Building the Kantorovich potential of four electrons on 8 sites of a simple cubic lattice

A finite lattice model has four electrons, at most one per site. The sites are A (2,0,0), B (1,1,0), C (2,1,0), D (0,2,0), E (1,2,0), F (1,0,1), G (1,1,1), H (1,2,1). The Coulomb pair energy 60/r is rounded to w = 60, 42, 35, 30, 27, 24, 21 at squared distances r² = 1, 2, 3, 4, 5, 6, 8. The mean occupations are ρ = A 0.5, B 0.6, C 0.3, D 0.3, E 0.6, F 0.6, G 0.6, H 0.5. A plan is a mixture of configurations (lists of occupied sites) with these means, and V is the least mean repulsion of any plan. No quantum state with these occupations has less.

The pair energies are
   B  C  D  E  F  G  H
A 42 60 21 27 42 35 24
B    60 42 60 42 60 42
C       27 42 35 42 35
D          60 24 35 42
E             27 42 60
F                60 30
G                   60

Given any potential u on the sites, call a configuration's repulsion minus its sum of u its net energy. If c is the lowest of the 70 net energies, averaging gives V ≥ c + Σ u_i ρ_i. Start from the Fermi–Amaldi potential, 3/4 of Σ_{j≠i} w_ij ρ_j, rounded: u = A 93, B 127, C 122, D 102, E 114, F 98, G 126, H 113. The lowest is CDFH, with c = 193 − 122 − 102 − 98 − 113 = −242, so V ≥ −242 + 449.2 = 207.2.

If every lowest configuration has at most k electrons in a set S, but ρ(S) > k, raising u on S by δ gains δ(ρ(S) − k), until a fuller configuration ties. Each step scans many sets for an S with a large gain. It lists the configurations that are lowest, then one that ties with them soonest and its present net energy.
1. S = BEGH has ρ = 2.3 but gets 1 from CDFH. ABDH has 2 there, at 213 − 93 − 127 − 102 − 113 = −222, so δ = 20. Now u = (93, 147, 122, 102, 134, 98, 146, 133), c = −262, V ≥ 233.2.
2. S = BEFG has ρ = 2.4 but gets 1 from ABDH, CDFH, CDGH. ABEG has 3 there, at 266 − 93 − 147 − 134 − 146 = −254, so δ = 8/2 = 4. Now u = (93, 151, 122, 102, 138, 102, 150, 133), c = −266, V ≥ 238.8.
3. S = AF has ρ = 1.1 but gets at most 1 from ABDH, ABEG, AEGH, BDFH, CDFH, CDGH, CEFH. ABFH has 2 there, at 222 − 93 − 151 − 102 − 133 = −257, so δ = 9. Now u = (102, 151, 122, 102, 138, 111, 150, 133), c = −275, V ≥ 239.7.
4. S = FG has ρ = 1.2 but gets at most 1 from ABDH, ABEG, ABFH, AEGH, BDFH, CDFH, CEFH. CEFG has 2 there, at 248 − 122 − 138 − 111 − 150 = −273, so δ = 2. Now u = (102, 151, 122, 102, 138, 113, 152, 133), c = −277, V ≥ 240.1.

The lowest configurations can now be mixed into ρ, and such a plan attains the bound:
probability | configuration | repulsion | sum of u
0.3 | ABEG | 42 + 27 + 35 + 60 + 60 + 42 = 266 | 543
0.2 | BDFH | 42 + 42 + 42 + 24 + 42 + 30 = 222 | 499
0.2 | CEFG | 42 + 35 + 42 + 27 + 42 + 60 = 248 | 525
0.1 | ABFH | 42 + 42 + 24 + 42 + 42 + 30 = 222 | 499
0.1 | AEGH | 27 + 35 + 24 + 42 + 60 + 60 = 248 | 525
0.1 | CDFH | 27 + 35 + 35 + 24 + 42 + 30 = 193 | 470
Hence V = 0.3·266 + 0.2·222 + 0.2·248 + 0.1·222 + 0.1·248 + 0.1·193 = 240.1, which is 59.39 below the mean field, Σ_{i<j} w_ij ρ_i ρ_j = 299.49. Relative to that 59.39, the gap was 55% initially, 12% after step 1, 2.2% after step 2 and 0.67% after step 3.

An error in the potential leaves the bound valid, at this price:
change | a lowest configuration | change in c | change in Σ u_i ρ_i | loss
u_B + 5 | ABEG | −5 | 3 | 2
u_B − 5 | AEGH | 0 | −3 | 3
u_F + 5 | ABFH | −5 | 3 | 2
u_F − 5 | ABEG | 0 | −3 | 3
u_A + 5 | ABEG | −5 | 2.5 | 2.5
u_A − 5 | BDFH | 0 | −2.5 | 2.5
u_C + 5 | CDFH | −5 | 1.5 | 3.5
u_C − 5 | ABEG | 0 | −1.5 | 1.5